Masses 1, 1, 5 and 5 with charges 1, 3, 2 and 3 in a 3D trap, at coupling 0.2

In the 3D continuum (ħ = 1), with no exchange symmetry imposed,
H = p₁²/2 + p₂²/2 + p₃²/10 + p₄²/10 + r₁²/2 + 3r₂²/2 + r₃² + 3r₄²/2 + 0.6/r₁₂ + 0.4/r₁₃ + 0.6/r₁₄ + 1.2/r₂₃ + 1.8/r₂₄ + 1.2/r₃₄.
Bound the lowest energy E.

Final and intermediate bounds are rounded outwards (lower ones down, upper ones up), with their coefficients rounded in the safe direction. Gaps come from the printed bounds.

1. No repulsion. Dropping the positive repulsion leaves independent oscillators, so E ≥ (3/2)(1 + √3 + √10/5 + √15/5) ≥ 6.208.

2. Tangents. By convexity in r², g/r ≥ 3g/(2d) − gr²/(2d³):
d = 1.8: 0.6/r₁₂ ≥ 0.5 − 0.103r₁₂²/2
d = 1.6: 0.4/r₁₃ ≥ 0.375 − 0.098r₁₃²/2
d = 1.6: 0.6/r₁₄ ≥ 0.5625 − 0.147r₁₄²/2
d = 1.4: 1.2/r₂₃ ≥ 1.2857 − 0.438r₂₃²/2
d = 1.4: 1.8/r₂₄ ≥ 1.9285 − 0.656r₂₄²/2
d = 1.3: 1.2/r₃₄ ≥ 1.3846 − 0.547r₃₄²/2
The potential is then at least 6.0363 + Σ Kᵢⱼrᵢ·rⱼ/2, with K = [0.652, 0.103, 0.098, 0.147; 0.103, 1.803, 0.438, 0.656; 0.098, 0.438, 0.917, 0.547; 0.147, 0.656, 0.547, 1.65].

3. A sum of squares. For symmetric B and the mass matrix M, Σ ‖(∇ⱼ + (Br)ⱼ)ψ‖²/(2mⱼ) ≥ 0 says that the kinetic energy plus r·BM⁻¹Br/2 is at least (3/2)Σ Bᵢᵢ/mᵢ. B = [0.79, 0.04, 0.07, 0.09; 0.04, 1.32, 0.23, 0.34; 0.07, 0.23, 1.99, 0.49; 0.09, 0.34, 0.49, 2.7] leaves
K − BM⁻¹B = [0.0237, 0.00926, −0.00318, 0.00684; 0.00926, 0.0253, 0.00674, −0.00254; −0.00318, 0.00674, 0.01916, 0.00288; 0.00684, −0.00254, 0.00288, 0.02028],
which is diagonally dominant, hence nonnegative. Dropping it, E ≥ 6.0363 + (3/2)(0.79 + 1.32 + 1.99/5 + 2.7/5) ≥ 10.608.

4. A Gaussian trial state. In exp(−r·Cr/20), ⟨pᵢ²⟩ = 0.15Cᵢᵢ, and each Cartesian component has the covariance 5C⁻¹. A component of rᵢⱼ has the variance σ² = 5(C⁻¹ᵢᵢ + C⁻¹ⱼⱼ − 2C⁻¹ᵢⱼ), and ⟨1/rᵢⱼ⟩ = √(2/π)/σ. Take C = [8, 1, 1, 1; 1, 13, 2, 4; 1, 2, 19, 6; 1, 4, 6, 25], whose leading minors are 8, 103, 1916, 42521, with C⁻¹ = [5399, −349, −213, −109; −349, 3480, −191, −497; −213, −191, 2442, −547; −109, −497, −547, 1916]/42521.
Kinetic energy: 0.075(8 + 13 + 19/5 + 25/5) = 2.235
Trap: (15/2)(5399 + 3·3480 + 2·2442 + 3·1916)/42521 ≤ 4.6691
Repulsion: √(17008.4/π)·(0.6/√9577 + 0.4/√8267 + 0.6/√7533 + 1.2/√6304 + 1.8/√6390 + 1.2/√5452) ≤ 5.2482
So E ≤ 2.235 + 4.6691 + 5.2482 ≤ 12.153.

Result: 10.608 ≤ E ≤ 12.153. The gap is 26.0% of the trial energy's rise above step 1, 5.945.

Second case. With no exchange symmetry imposed,
H = p₁²/2 + p₂²/2 + p₃²/10 + p₄²/10 + r₁²/2 + 3r₂²/2 + r₃² + 3r₄²/2 + 1.5/r₁₂ + 1/r₁₃ + 1.5/r₁₄ + 3/r₂₃ + 4.5/r₂₄ + 3/r₃₄.

1. No repulsion. Dropping the positive repulsion leaves independent oscillators, so E ≥ (3/2)(1 + √3 + √10/5 + √15/5) ≥ 6.20.

2. Tangents. By convexity in r², g/r ≥ 3g/(2d) − gr²/(2d³):
d = 2: 1.5/r₁₂ ≥ 1.125 − 0.188r₁₂²/2
d = 2: 1/r₁₃ ≥ 0.75 − 0.125r₁₃²/2
d = 2: 1.5/r₁₄ ≥ 1.125 − 0.188r₁₄²/2
d = 1.8: 3/r₂₃ ≥ 2.5 − 0.515r₂₃²/2
d = 1.7: 4.5/r₂₄ ≥ 3.970 − 0.916r₂₄²/2
d = 1.7: 3/r₃₄ ≥ 2.647 − 0.611r₃₄²/2
The potential is then at least 12.117 + Σ Kᵢⱼrᵢ·rⱼ/2, with K = [0.499, 0.188, 0.125, 0.188; 0.188, 1.381, 0.515, 0.916; 0.125, 0.515, 0.749, 0.611; 0.188, 0.916, 0.611, 1.285].

3. A sum of squares. B = [0.68, 0.09, 0.08, 0.11; 0.09, 1.12, 0.3, 0.57; 0.08, 0.3, 1.67, 0.57; 0.11, 0.57, 0.57, 2.07] leaves
K − BM⁻¹B = [0.0248, 0.00866, 0.00434, 0.00724; 0.00866, 0.03552, 0.00662, −0.00248; 0.00434, 0.00662, 0.02984, 0.00484; 0.00724, −0.00248, 0.00484, 0.02604],
which is diagonally dominant, hence nonnegative. Dropping it, E ≥ 12.117 + (3/2)(0.68 + 1.12 + 1.67/5 + 2.07/5) ≥ 15.93.

4. A Gaussian trial state. Take C = [6, 1, 1, 2; 1, 11, 4, 6; 1, 4, 13, 7; 2, 6, 7, 19], whose leading minors are 6, 65, 746, 10053, with C⁻¹ = [1742, −64, −33, −151; −64, 1145, −195, −283; −33, −195, 999, −303; −151, −283, −303, 746]/10053.
Kinetic energy: 0.075(6 + 11 + 13/5 + 19/5) = 1.755
Trap: (15/2)(1742 + 3·1145 + 2·999 + 3·746)/10053 ≤ 7.023
Repulsion: √(4021.2/π)·(1.5/√3015 + 1/√2807 + 1.5/√2790 + 3/√2534 + 4.5/√2457 + 3/√2351) ≤ 10.263
So E ≤ 1.755 + 7.023 + 10.263 ≤ 19.05.

Result: 15.93 ≤ E ≤ 19.05. The gap is 24.3% of the trial energy's rise above step 1, 12.85.

Third case. With no exchange symmetry imposed,
H = p₁²/2 + p₂²/2 + p₃²/10 + p₄²/10 + r₁²/2 + 3r₂²/2 + r₃² + 3r₄²/2 + 3/r₁₂ + 2/r₁₃ + 3/r₁₄ + 6/r₂₃ + 9/r₂₄ + 6/r₃₄.

1. No repulsion. As in the last case.

2. Tangents. By convexity in r², g/r ≥ 3g/(2d) − gr²/(2d³):
d = 2.3: 3/r₁₂ ≥ 1.956 − 0.247r₁₂²/2
d = 2.3: 2/r₁₃ ≥ 1.304 − 0.165r₁₃²/2
d = 2.2: 3/r₁₄ ≥ 2.045 − 0.282r₁₄²/2
d = 2.1: 6/r₂₃ ≥ 4.285 − 0.648r₂₃²/2
d = 2.1: 9/r₂₄ ≥ 6.428 − 0.972r₂₄²/2
d = 2.1: 6/r₃₄ ≥ 4.285 − 0.648r₃₄²/2
The potential is then at least 20.303 + Σ Kᵢⱼrᵢ·rⱼ/2, with K = [0.306, 0.247, 0.165, 0.282; 0.247, 1.133, 0.648, 0.972; 0.165, 0.648, 0.539, 0.648; 0.282, 0.972, 0.648, 1.098].

3. A sum of squares. B = [0.52, 0.14, 0.1, 0.21; 0.14, 0.98, 0.46, 0.68; 0.1, 0.46, 1.1, 0.58; 0.21, 0.68, 0.58, 1.6] leaves
K − BM⁻¹B = [0.00518, −0.00076, 0.00224, −0.0012; −0.00076, 0.0182, 0.00312, 0.00524; 0.00224, 0.00312, 0.00812, 0.001; −0.0012, 0.00524, 0.001, 0.01222],
which is diagonally dominant, hence nonnegative. Dropping it, E ≥ 20.303 + (3/2)(0.52 + 0.98 + 1.1/5 + 1.6/5) ≥ 23.36.

4. A Gaussian trial state. Take C = [5, 2, 1, 2; 2, 10, 4, 7; 1, 4, 10, 7; 2, 7, 7, 15], whose leading minors are 5, 46, 386, 3067, with C⁻¹ = [672, −107, 5, −42; −107, 478, −51, −185; 5, −51, 461, −192; −42, −185, −192, 386]/3067.
Kinetic energy: 0.075(5 + 10 + 10/5 + 15/5) = 1.5
Trap: (15/2)(672 + 3·478 + 2·461 + 3·386)/3067 ≤ 10.237
Repulsion: √(1226.8/π)·(3/√1364 + 2/√1123 + 3/√1142 + 6/√1041 + 9/√1234 + 6/√1231) ≤ 16.656
So E ≤ 1.5 + 10.237 + 16.656 ≤ 28.40.

Result: 23.36 ≤ E ≤ 28.40. The gap is 22.7% of the trial energy's rise above step 1, 22.2.